26 particles with the Coulomb repulsion 1/r in a periodic 2D cell

26 identical classical particles lie in a periodic cell of area 26, which is a 1 : √3 rectangle. They and their images interact by v(r) = 1/r, in a uniform neutralizing background. Enclose e₀, the least value of the energy per particle e.

Bounds, including the one on the difference from the infinite crystal, are rounded outwards (lower ones down, upper ones up) after allowing for numerical error, which can move even a round value. Gaps come from the printed bounds.

The edges are 3.874, 6.711, and the wave exp(2πik·x) with indices (n₁ n₂) has k² = q/45.033, where q = 3n₁² + n₂². Take Ewald's split v = s + w with s = erfc(√π r)/r, and let a hat denote the Fourier transform. Then e = b + ½ Σ s(r) + ½ Σ m ŵ(k). The first sum is over a particle's partners and images, averaged over particles, and the second over k ≠ 0, with m = |Σ exp(2πik·x)|²/676. The constant is b = [−ŝ(0) − w(0)]/2 = −2. Both sums are nonnegative, so e₀ ≥ −2.0001.

A Bravais lattice fits if its reciprocal basis has integer indices with determinant ±26. The best found are:
basis | q | first three r (partners) | ½ Σ s | ½ Σ m ŵ | e, at most
(1 7) (4 2) | 52, 52 | 1.075 (6), 1.861 (6), 2.149 (6) | 0.0197421053 | 0.0197421053 | −1.960515789
(2 6) (4 −1) | 48, 49 | 1.032 (2), 1.043 (2), 1.164 (2) | 0.02096 | 0.02096 | −1.95808
(3 4) (2 −6) | 43, 48 | 0.977 (2), 1.032 (2), 1.324 (2) | 0.0248 | 0.0248 | −1.9504
(1 6) (4 −2) | 39, 52 | 0.931 (2), 1.075 (2), 1.422 (4) | 0.02823 | 0.02823 | −1.9435
None of 304 numerical descents beats the first.

Following Delsarte and Yudin, move a function g(x) = Σ g_k cos(2πk·x)/26 from the first sum to the second. Both stay nonnegative if g lies below s summed over images and g_k ≥ −ŵ(k), and the bound rises by [g₀ − g(0)]/2. Linear programs find g, and Taylor bounds on boxes prove the inequality. Gaps are relative to the 0.0395 between b and the upper bound. Unused waves have g_k = 0, so their ½ Σ m ŵ is dropped, which is listed for the best trial on the same scale. The relaxed (dual) optimum can give an unused wave an impossible m ≤ −0.002, and the first with k² < 5.5 is named.
q up to | waves | lower bound | gap | dropped | violated | seconds
13 | 26 | −1.9961 | 90% | 50% | m(0 4) = −0.23 | 0.2
28 | 56 | −1.9832 | 57% | 50% | m(3 2) = −0.32 | 0.2
49 | 90 | −1.9807 | 51% | 50% | m(0 8) = −0.20 | 0.4
100 | 182 | −1.9605709 | 0.14% | under 0.1% | m(1 10) = −0.055 | 1.3 (second of two passes)
151 | 278 | −1.96052108 | 0.013% | under 0.1% | – | 7.9
225 | 406 | −1.960515861 | 0.00018% | under 0.1% | – | 0.7 (second of two passes)
So −1.960515861 ≤ e₀ ≤ −1.960515789. The smallest gaps also reflect the solver's tolerance, which tightens from row to row.

Some waves of the best certificate, with m averaged over those related by symmetry (uncertified; 0 means zero within the solvers' tolerance):
indices | number | q | k | ŵ | ŵ + g_k | m, relaxed | m, trial
(0 1) | 2 | 1 | 0.149 | 4.76 | 4.81 | 0 | 0
(1 0) | 2 | 3 | 0.258 | 2.01 | 2.04 | 0 | 0
(0 2) | 2 | 4 | 0.298 | 1.53 | 1.56 | 0 | 0
(0 6) | 2 | 36 | 0.894 | 0.0280 | 0.0109 | 0 | 0
(3 3) | 4 | 36 | 0.894 | 0.0280 | 0.0110 | 0 | 0
(2 5) | 4 | 37 | 0.906 | 0.0255 | 0.00850 | 0 | 0
(1 6) | 4 | 39 | 0.931 | 0.0211 | 0.00592 | 0 | 0
(3 4) | 4 | 43 | 0.977 | 0.0146 | 0.0018 | 0 | 0
(2 6) | 4 | 48 | 1.032 | 0.00935 | 9.9×10⁻⁷ | 0 | 0
(4 0) | 2 | 48 | 1.032 | 0.00935 | 1.9×10⁻⁶ | 0 | 0
(0 7) | 2 | 49 | 1.043 | 0.00856 | 2.0×10⁻⁶ | 0 | 0
(4 1) | 4 | 49 | 1.043 | 0.00856 | 1.5×10⁻⁶ | 0 | 0
(1 7) | 4 | 52 | 1.075 | 0.00658 | 0 | 0.50 | 0.50
(3 5) | 4 | 52 | 1.075 | 0.00658 | 0 | 0.50 | 0.50
(4 2) | 4 | 52 | 1.075 | 0.00658 | 0 | 0.50 | 0.50
(4 3) | 4 | 57 | 1.125 | 0.00427 | 1.3×10⁻⁶ | 0 | 0
(2 7) | 4 | 61 | 1.164 | 0.00303 | 2.3×10⁻⁶ | 0 | 0
(3 6) | 4 | 63 | 1.183 | 0.00256 | 4.1×10⁻⁶ | 0 | 0
(0 8) | 2 | 64 | 1.192 | 0.00235 | 8.5×10⁻⁵ | 0 | 0
(4 4) | 4 | 64 | 1.192 | 0.00235 | 7.5×10⁻⁶ | 0 | 0

The infinite triangular crystal has e = −1.960515789. The trial matches that, and nothing in this cell is more than 7.2×10⁻⁸ lower.